The head of the 1 ← 0 band of ⁶⁹Ga³⁴S

For the ²Σ⁺ state of ⁶⁹Ga³⁴S, with electron spin ignored, let ρ = r/(2.097 Å) > 0 be the scaled bond length and z = 1 − 1/ρ. At rotational quantum number J, in cm⁻¹,

H_J = 0.1685(−d²/dρ² + J(J + 1)/ρ²) + V, V = 274900z² − 460000z³ − 320000z⁴ + 79000z⁵ + 14000000z⁶.

The constant B = 0.1685 belongs to the reduced mass 22.754 u. V was fitted to B3LYP/def2-TZVPP energies from 1.89 to 2.44 Å (rms error 1 cm⁻¹ about its unrounded minimum) and made to keep a single well outside that range; the rounded numbers define H_J.

Its eigenvalues are E(v, J), v = 0, 1, …. The R branch has lines R(J) = E(1, J + 1) − E(0, J). Find a J at which they stop rising and turn back, and prove it. All claims are about this model, not about experiment.

Bounds, including derived ones, are rounded outwards (lower ones down, upper ones up). Widths come from the rounded bounds, not all of which are printed.

An uncertified grid solution has rotational constants B₀ = 0.167969 and B₁ = 0.166900. With m = J + 1 the lines are then near 425.43 + 0.334869m − 0.001069m², highest at J ≈ 155.6. The centrifugal term −4Dm³, with D = 0.1685²/274900 = 1.03×10⁻⁷, moves this to 143.55, and the grid's own lines peak at J = 138. A proof needs opposite signs for

R(138) − R(137) = E(1, 139) − E(1, 138) − E(0, 138) + E(0, 137),
R(139) − R(138) = E(1, 140) − E(1, 139) − E(0, 139) + E(0, 138).

Upper bounds alone decide neither. Sharp lower bounds up to v = 1 need a rough one on v = 2. Sturm's theorem gives V ≥ 186000(z + 0.003)² − 6 on z < 1. This Kratzer potential has the exact levels 186000·1.003²·(1 − g/n²) − 6, with g = 186000/0.1685 = 1103857.57 and n = v + ½ + √(g + (J + ½)²). Hence E(2, 137) ≥ 4009.9 (n = 1062.105501), E(2, 138) ≥ 4054.8 (n = 1062.235730), E(2, 139) ≥ 4099.9 (n = 1062.366886) and E(2, 140) ≥ 4145.4 (n = 1062.498970).

At J = 139, the 2 functions ρ^(1234.6 + k) exp(−1215ρ), k = 0, 1, have Ritz values θ = 3443.61, 3848.00, rounded up. The residuals (H − θᵢ)φᵢ of the Ritz vectors have the Gram matrix

G ≈ [83.88, −28.47; −28.47, 322.3].

The distances to 4099.9 are d = 656.3, 251.9. Lehmann's lower bounds are the eigenvalues of the matrix form of Temple's formula,

θᵢδᵢⱼ − Gᵢⱼ/√(dᵢdⱼ) ≈ [3443.48, 0.07; 0.07, 3846.71],

namely E(0, 139) ≥ 3443.48 and E(1, 139) ≥ 3846.71.

The table's first two rows take their upper bounds from ρ^1234.6 to ρ^1235.6, times exp(−1215ρ), and each later row adds one power at either end. Widths of enclosures are relative to 2B = 0.337, the spacing of lines near the band's origin. Bounds that are not printed are kept to 7 decimals. Lehmann's times leave out optimizing the Kratzer potential and the exponents.

lower bounds | width of E(0, 139) | width of E(1, 139) | R(138) − R(137) | R(139) − R(138) | time
Kratzer | 10300% | 27600% | [−128, 128] | [−128, 128] | 200 ms
Lehmann, 2 functions | 39% | 383% | [−1.5, 1.5] | [−1.5, 1.5] | 20 ms
Lehmann, 4 functions | 0.27% | 370% | [−1.3, 1.3] | [−1.3, 1.3] | 20 ms
Lehmann, 6 functions | 0.035% | 0.61% | [−0.0006, 0.0039] | [−0.0034, 0.0010] | 30 ms
Lehmann, 8 functions | 8.9×10⁻⁵% | 0.019% | [0.00152, 0.00165] | [−0.00128, −0.00113] | 30 ms
Lehmann, 10 functions | 3.0×10⁻⁵% | 0.00062% | [0.0015870, 0.0015914] | [−0.0012009, −0.0011964] | 40 ms

Both signs are first decided with 8 functions. The last row gives

J | E(0, J) | E(1, J + 1) | R(J)
137 | [3352.7229308, 3352.7229309] | [3802.4728307, 3802.4728328] | [449.7498998, 449.7499020]
138 | [3397.9763220, 3397.9763221] | [3847.7278111, 3847.7278132] | [449.7514890, 449.7514912]
139 | [3443.5412007, 3443.5412008] | [3893.2914911, 3893.2914933] | [449.7502903, 449.7502926]

So the R branch of ⁶⁹Ga³⁴S turns back at J = 138, about 24.3 cm⁻¹ above the band's origin. The rigid estimate 155.6 is 18 lines too late, and the corrected one, 143.55, is 6 lines too late.

Gaps and ratios use the printed bounds unless stated. Intermediate decimals and uncertified values are each rounded from full precision, but the formula for the lines and both estimates of J use the printed constants.